A ground-state bootstrap for a spin-½ chain with XXX, YYZ and X terms

Each site n ∈ ℤ has a spin ½, with Pauli matrices Xₙ, Yₙ, Zₙ, and

H = Σₙ [XₙXₙ₊₁Xₙ₊₂ − 1.5 YₙYₙ₊₁Zₙ₊₂ + Xₙ].

Without a trial state, bound ⟨Xₙ⟩ and the energy per site, e, in every translation-invariant ground state.

Bounds are rounded outwards (lower ones down, upper ones up). Widths and percentages come from the printed bounds.

A ground state is stationary and no local operator A can lower its energy, so ⟨[H, A]⟩ = 0 and ⟨A†[H, A]⟩ ≥ 0. Here

[H, Xₙ] = 2i(−1.5Yₙ₋₂Yₙ₋₁Yₙ + 1.5Yₙ₋₁ZₙZₙ₊₁ + 1.5ZₙYₙ₊₁Zₙ₊₂),
[H, Yₙ] = 2i(Zₙ + Xₙ₋₂Xₙ₋₁Zₙ + 1.5Yₙ₋₂Yₙ₋₁Xₙ + Xₙ₋₁ZₙXₙ₊₁ + ZₙXₙ₊₁Xₙ₊₂),
[H, Zₙ] = 2i(−Yₙ − Xₙ₋₂Xₙ₋₁Yₙ − Xₙ₋₁YₙXₙ₊₁ − 1.5Yₙ₋₁XₙZₙ₊₁ − 1.5XₙYₙ₊₁Zₙ₊₂ − YₙXₙ₊₁Xₙ₊₂).

A semidefinite program over locally translation-invariant density matrices on four spins gives only ⟨Xₙ⟩ ≤ 1. Each line adds one equation, or the real part of one inequality, rescaled and with its strings translated to the origin. It was picked for its gain and brevity, from up to 12 violated ones tried at that step. Its value at the previous optimum and the program's new bound follow. Any last steps that gained almost nothing are left out.
- A = 2Y₁ − iZ₁ − iZ₁X₂: ⟨36X₁ + 24X₁X₂ + 12X₁X₃ + 36X₁X₂X₃ − 21Y₁Y₂Z₃ + 8X₁X₂X₄ + 4X₁X₂X₃X₄⟩ ≤ −8 (was 120.00), and now ⟨Xₙ⟩ ≤ 0.506.

Starting afresh from e ≤ 2.265:
- A = Y₁Y₂ − 2iZ₁Y₂ − 2Z₁Z₂: ⟨26X₁ + 24X₁X₂ + 18X₁X₂X₃ − 21Y₁Y₂Z₃ − 6Y₁Z₂Y₃ + 4X₁X₂X₄ + 4X₁X₃X₄ + 12X₁X₂X₃X₄⟩ ≤ −12 (was 84.99), and now e ≤ 0.202.
- A = 2Z₁ − iY₁X₂ − 2Z₁X₂: ⟨3X₁ + 8X₁X₂ + 4X₁X₃ − 27X₁X₂X₃ + 24Y₁Y₂Z₃ − 6Y₁Z₂Y₃ + 6Z₁Z₂Z₃ + 4X₁X₂X₄ + 8X₁X₂X₃X₄ + 6X₁Y₂Y₃Z₄⟩ ≥ 4 (was −11.23), and now e ≤ 0.044.
- A = X₁ − 2X₂: ⟨15Y₁Y₂Z₃ − 4Y₁Z₂Y₃ + 4Z₁Z₂Z₃⟩ ≥ 0 (was −6.00), and now e ≤ 0.034.
No short condition was found that clearly improves ⟨Xₙ⟩ ≥ −1.

The state may be averaged over complex conjugation and over the Pauli strings that commute with H, which settles many equations. With the remaining ones that fit the window (for single strings A within it), and the inequalities of all A on k adjacent spins, the bounds are as follows. Widths are those of e, relative to the estimate |e| ≈ 2.17573 from the trial state below.

spins | k | equations | ⟨Xₙ⟩ | e | width / |e| | time
3 | 1 | 0 | −1 to 0.517 | −2.501 to 0.001 | 115% | 0.08 s
4 | 2 | 0 | −1 to 0.505 | −2.265 to 0.001 | 104% | 0.1 s
5 | 3 | 4 | −0.927 to 0.258 | −2.1795 to −0.724 | 67% | 0.3 s
6 | 4 | 20 | −0.927 to 0.222 | −2.1795 to −1.042 | 52% | 7 s

A matrix-product state of bond dimension 32 has ⟨Xₙ⟩ = −0.9220 and proves e ≤ −2.17573. On six spins:

conditions | ⟨Xₙ⟩
equations only | −0.927 to 0.927
equations, k = 1 | −0.927 to 0.423
equations, k = 2 | −0.927 to 0.341
equations, k = 3 | −0.927 to 0.243
equations, k = 4 | −0.927 to 0.222
e ≤ −2.17573 only | −0.940 to −0.892
equations, k = 4, e ≤ −2.17573 | −0.9226 to −0.9134

The interval from commutators, of width 1.149, is 24 times wider than the one from the trial energy, of width 0.048. On six spins positivity alone gives e ≥ −2.1795, and commutators add nothing to these digits. Without a trial state, the best bounds are −0.927 ≤ ⟨Xₙ⟩ ≤ 0.222 and −2.1795 ≤ e ≤ −1.042. They come from the first table's row for six spins. The programs' certificates are not printed.